Temple's bound with a proved gap for the nonatetraenyl cation in the Hubbard model

The neutral parent is C₉H₁₁, with the SMILES [CH2]C=CC=CC=CC=C. Its nine carbons, numbered in that order, have one π orbital each, and the eight bonds are 1–2–…–9. The Hamiltonian is H = −t Σ hᵢⱼ + U Σ nᵢ↑nᵢ↓, where hᵢⱼ = Σσ (c†ᵢσ cⱼσ + h.c.) hops along a bond. Here t = 1 and U = 0.75, so energies are in units of t.

With eight π electrons and total spin 1, this finite lattice model has 7,560 multiplets, with energies E₀ ≤ E₁ ≤ …. We bound E₀ from both sides, using only products of the Hamiltonian with vectors.

Bounds are rounded outwards: lower ones (including Temple's ρ) down, and upper ones (the mean energies) up. Differences and percentages come from the printed numbers.

Temple's inequality says that a state with mean energy m and variance σ² gives E₀ ≥ m − σ²/(ρ − m), provided that m < ρ ≤ E₁. It follows from ⟨(H − E₀)(H − ρ)⟩ ≥ 0. A Ritz value for E₁ is an upper bound, so it can't serve as ρ. But the repulsion is positive, so no level Eⱼ falls as U grows, and at U = 0 all are known. The Hückel levels are ±1.9021, ±1.6180, ±1.1756, ±0.6180 and 0. Listing their occupations from the lowest up, the free triplets begin:

level | occupations | energy
E₀ | 22211 | −10.0094
E₁ | 22121 | −9.4518
E₂ | 222101 | −9.3914
E₃ | 21221 | −9.0094
E₄–E₆ | 2221001, 221201, 22112 | −8.8338
E₇ | 222011 | −8.7734
E₈ | 12221 | −8.7253
E₉–E₁₁ | 22210001, 212201, 21212 | −8.3914

The free E₁ gives ρ = −9.452, but at U = 0.75 the best trial state has m = −8.8545888, which is above it. So start from E₉ ≥ −8.392 and raise U in steps, with the start and the steps planned from the numerical low spectrum up to the final U. Eⱼ ≥ x means that at most j levels lie below x, so finding i of them in a window under x leaves at most j − i below the window, there and at all larger U. Residuals verify each value to 10⁻⁴ (0.06 s in all, without the planning).

U | known | eigenvalues found below that | conclusion
0.2 | E₉ ≥ −8.392 | −8.4034, −8.4469, −8.4581, −8.5195, −8.5234 | E₄ ≥ −8.524
0.3 | E₄ ≥ −8.524 | −8.5324 | E₃ ≥ −8.533
0.5 | E₃ ≥ −8.533 | −8.5976, −8.6746 | E₁ ≥ −8.675

So ρ = −8.675 is valid at U = 0.75, whereas such a chain from E₃ or E₄ is estimated to end near −9.13 or −8.98. The trial states are Lanczos vectors grown from the free ground triplet, which has Σ⟨nᵢ↑nᵢ↓⟩ = 2×0.131 + 2×0.215 + 2×0.199 + 2×0.160 + 0.240 = 1.650, and so m ≈ −10.0094 + 0.75×1.650. The tridiagonal matrix begins with −8.77, −3.73, −3.15, −0.47, −1.20 on its diagonal and 0.61, 1.61, 2.91, 3.74 beside it. Lehmann's bound is Temple's for the vector of the same Krylov space that makes it highest. Widths are shares of the 0.0836 that m gains in all.

Lanczos steps | m ≥ E₀ | σ² | ρ − m | Temple | width | Lehmann | width
0 | −8.771 | 0.373 | 0.096 | −12.7 | 4700% | −12.7 | 4700%
1 | −8.8448 | 0.0365 | 0.1698 | −9.06 | 257% | −9.05 | 245%
2 | −8.8518 | 0.0114 | 0.1768 | −8.917 | 78% | −8.900 | 58%
3 | −8.8535 | 0.00349 | 0.1785 | −8.874 | 25% | −8.868 | 17%
4 | −8.85415 | 0.00177 | 0.17915 | −8.8641 | 12% | −8.8598 | 6.8%
6 | −8.8545 | 0.000400 | 0.1795 | −8.8568 | 2.8% | −8.8557 | 1.4%
8 | −8.854579 | 0.000058 | 0.179579 | −8.85491 | 0.40% | −8.85477 | 0.23%
10 | −8.8545888 | 0.0000042 | 0.1795888 | −8.854613 | 0.029% | −8.854606 | 0.021%

Taking E₀ ≈ −8.8545888, after one step the upper bound is off by 0.0098 and Temple's by 0.21. The inequality allows the admixed states to sit at ρ, 0.180 above E₀, while their typical excitation energy σ²/(m − E₀) is 0.0365/0.0098 ≈ 3.7. The numerical E₁ ≈ −8.319 in place of ρ would narrow Temple's last bracket by a factor of 2.98. Temple's last bound is −8.854613, and Lehmann's best gives −8.854606 ≤ E₀ ≤ −8.8545888. This triplet is nondegenerate, with the next at least 0.1795888 higher.